Local energies for hard-core bosons on a graph of six sites and seven bonds

The bonds ⟨ij⟩ are 1–2, 2–3, 3–4, 3–5, 4–5, 4–6, 5–6. N bosons, at most one to a site, have H = Σ [V nᵢnⱼ − t(bᵢ†bⱼ + bⱼ†bᵢ)]. Enclose the lowest eigenvalue E₀ for
  (a) N = 2; t = 3 on 2–3, 4–6, 5–6 and 1 elsewhere; V = −4 on 2–3, 3 on 4–5 and 4 elsewhere
  (b) N = 2; t = 1; V = 8
  (c) N = 2; t = 3 on 2–3, 3–4, 3–5 and 1 elsewhere; V = −2 on 4–5, −1 on 1–2, 4–6, 5–6 and 6 elsewhere

Bounds are rounded outwards (lower ones down, upper ones up). Percentages come from the rounded numbers as printed.

(a) No off-diagonal element is positive, so by Perron–Frobenius some ground state is nonnegative and has every symmetry. Up to the site permutation (4 5), the amplitudes (with their weights) are ψ₁ on 110000 (1), ψ₂ on 101000 (1), ψ₃ on 100100 (2), ψ₄ on 100001 (1), ψ₅ on 011000 (1), ψ₆ on 010100 (2), ψ₇ on 010001 (1), ψ₈ on 001100 (2), ψ₉ on 001001 (1), ψ₁₀ on 000110 (1), ψ₁₁ on 000101 (2). The weight w counts the configurations that share an amplitude. H is symmetric for the squared norm Σ wψ², and ⟨H⟩ = Σ wψ(Hψ)/Σ wψ². On the amplitudes, H acts as
  (Hψ)₁ = 4ψ₁ − 3ψ₂
  (Hψ)₂ = −3ψ₁ − 2ψ₃ − ψ₅
  (Hψ)₃ = −ψ₂ − ψ₃ − 3ψ₄ − ψ₆
  (Hψ)₄ = −6ψ₃ − ψ₇
  (Hψ)₅ = −ψ₂ − 4ψ₅ − 2ψ₆
  (Hψ)₆ = −ψ₃ − ψ₅ − ψ₆ − 3ψ₇ − 3ψ₈
  (Hψ)₇ = −ψ₄ − 6ψ₆ − 3ψ₉
  (Hψ)₈ = −3ψ₆ + 3ψ₈ − 3ψ₉ − ψ₁₀
  (Hψ)₉ = −3ψ₇ − 6ψ₈ − 2ψ₁₁
  (Hψ)₁₀ = −2ψ₈ + 3ψ₁₀ − 6ψ₁₁
  (Hψ)₁₁ = −ψ₉ − 3ψ₁₀ + 3ψ₁₁
The row sums are 1, −6, −6, −7, −7, −9, −10, −4, −11, −5, −1, so E₀ ≥ −11 (Gershgorin).

For any positive ψ, the lowest level is a weighted average of the entry-by-entry ratios Hψ/ψ, as the overlap of ψ with that nonnegative ground state shows. So the least ratio is a lower bound (Barta), while ⟨H⟩ is an upper bound. ψ = (1, 2, 3, 3, 3, 5, 6, 3, 5, 2, 1) gives Hψ = (−2, −12, −19, −24, −24, −38, −48, −23, −38, −6, −8), with ratios of about −2, −6, −6.33, −8, −8, −7.6, −8, −7.67, −7.6, −3, −8. The least gives E₀ ≥ −8, and ⟨H⟩ = (−2 − 24 − 114 − 72 − 72 − 380 − 288 − 138 − 190 − 12 − 16)/(1 + 4 + 18 + 9 + 9 + 50 + 36 + 18 + 25 + 4 + 2) = −327/44 ≤ −7.4318.

ψ = (1, 3, 5, 6, 8, 12, 15, 7, 12, 3, 2) gives Hψ = (−5, −21, −38, −45, −59, −91, −114, −54, −91, −17, −15), with ratios of about −5, −7, −7.6, −7.5, −7.375, −7.58, −7.6, −7.71, −7.58, −5.67, −7.5. The least gives E₀ ≥ −54/7 ≥ −7.7143, and ⟨H⟩ = (−5 − 63 − 380 − 270 − 472 − 2184 − 1710 − 756 − 1092 − 51 − 60)/(1 + 9 + 50 + 36 + 64 + 288 + 225 + 98 + 144 + 9 + 8) = −7043/932 ≤ −7.5568.

Hence −7.7143 ≤ E₀ ≤ −7.5568, a gap of 4.4% of the trial energy's depth below the best unsymmetrized configuration (at −4). Numerically (uncertified) E₀ ≈ −7.5636, so the lower bound has 96% of the slack.

(b) Now
  (Hψ)₁ = 8ψ₁ − ψ₂
  (Hψ)₂ = −ψ₁ − 2ψ₃ − ψ₅
  (Hψ)₃ = −ψ₂ − ψ₃ − ψ₄ − ψ₆
  (Hψ)₄ = −2ψ₃ − ψ₇
  (Hψ)₅ = −ψ₂ + 8ψ₅ − 2ψ₆
  (Hψ)₆ = −ψ₃ − ψ₅ − ψ₆ − ψ₇ − ψ₈
  (Hψ)₇ = −ψ₄ − 2ψ₆ − ψ₉
  (Hψ)₈ = −ψ₆ + 7ψ₈ − ψ₉ − ψ₁₀
  (Hψ)₉ = −ψ₇ − 2ψ₈ − 2ψ₁₁
  (Hψ)₁₀ = −2ψ₈ + 8ψ₁₀ − 2ψ₁₁
  (Hψ)₁₁ = −ψ₉ − ψ₁₀ + 7ψ₁₁
The row sums are 7, −4, −4, −3, 5, −5, −4, 4, −5, 4, 5, so E₀ ≥ −5.

ψ = (1, 5, 6, 5, 2, 6, 6, 1, 3, 1, 1) gives Hψ = (3, −15, −22, −18, −1, −21, −20, −3, −10, 4, 3), with ratios of about 3, −3, −3.67, −3.6, −0.5, −3.5, −3.33, −3, −3.33, 4, 3. The least gives E₀ ≥ −11/3 ≥ −3.6667, and ⟨H⟩ = (3 − 75 − 264 − 90 − 2 − 252 − 120 − 6 − 30 + 4 + 6)/(1 + 25 + 72 + 25 + 4 + 72 + 36 + 2 + 9 + 1 + 2) = −826/249 ≤ −3.3172.

ψ = (1, 9, 13, 11, 3, 12, 12, 2, 6, 1, 1) gives Hψ = (−1, −30, −45, −38, −9, −42, −41, −5, −18, 2, 0), with ratios of about −1, −3.33, −3.46, −3.45, −3, −3.5, −3.42, −2.5, −3, 2, 0. The least gives E₀ ≥ −7/2 = −3.5, and ⟨H⟩ = (−1 − 270 − 1170 − 418 − 27 − 1008 − 492 − 20 − 108 + 2)/(1 + 81 + 338 + 121 + 9 + 288 + 144 + 8 + 36 + 1 + 2) = −3512/1029 ≤ −3.4130.

Hence −3.5 ≤ E₀ ≤ −3.4130, a gap of 2.5% of the trial energy's depth below the best unsymmetrized configuration (at 0). Numerically E₀ ≈ −3.4257, so the lower bound has 85% of the slack.

(c) Now
  (Hψ)₁ = −ψ₁ − 3ψ₂
  (Hψ)₂ = −3ψ₁ − 6ψ₃ − ψ₅
  (Hψ)₃ = −3ψ₂ − ψ₃ − ψ₄ − ψ₆
  (Hψ)₄ = −2ψ₃ − ψ₇
  (Hψ)₅ = −ψ₂ + 6ψ₅ − 6ψ₆
  (Hψ)₆ = −ψ₃ − 3ψ₅ − ψ₆ − ψ₇ − 3ψ₈
  (Hψ)₇ = −ψ₄ − 2ψ₆ − 3ψ₉
  (Hψ)₈ = −3ψ₆ + 5ψ₈ − ψ₉ − 3ψ₁₀
  (Hψ)₉ = −3ψ₇ − 2ψ₈ − 6ψ₁₁
  (Hψ)₁₀ = −6ψ₈ − 2ψ₁₀ − 2ψ₁₁
  (Hψ)₁₁ = −3ψ₉ − ψ₁₀ − 2ψ₁₁
The row sums are −4, −10, −6, −3, −1, −9, −6, −2, −11, −10, −6, so E₀ ≥ −11.

ψ = (2, 3, 2, 1, 2, 3, 3, 2, 4, 4, 3) gives Hψ = (−11, −20, −15, −7, −9, −20, −19, −15, −31, −26, −22), with ratios of about −5.5, −6.67, −7.5, −7, −4.5, −6.67, −6.33, −7.5, −7.75, −6.5, −7.33. The least gives E₀ ≥ −31/4 = −7.75, and ⟨H⟩ = (−22 − 60 − 60 − 7 − 18 − 120 − 57 − 60 − 124 − 104 − 132)/(4 + 9 + 8 + 1 + 4 + 18 + 9 + 8 + 16 + 16 + 18) = −764/111 ≤ −6.8828.

ψ = (5, 9, 7, 4, 6, 10, 12, 8, 19, 15, 14) gives Hψ = (−32, −63, −48, −26, −33, −71, −81, −54, −136, −106, −100), with ratios of about −6.4, −7, −6.86, −6.5, −5.5, −7.1, −6.75, −6.75, −7.16, −7.07, −7.14. The least gives E₀ ≥ −136/19 ≥ −7.1579, and ⟨H⟩ = (−160 − 567 − 672 − 104 − 198 − 1420 − 972 − 864 − 2584 − 1590 − 2800)/(25 + 81 + 98 + 16 + 36 + 200 + 144 + 128 + 361 + 225 + 392) ≤ −6.9935.

Hence −7.1579 ≤ E₀ ≤ −6.9935, a gap of 3.3% of the trial energy's depth below the best unsymmetrized configuration (at −2). Numerically E₀ ≈ −7.0112, so the lower bound has 89% of the slack.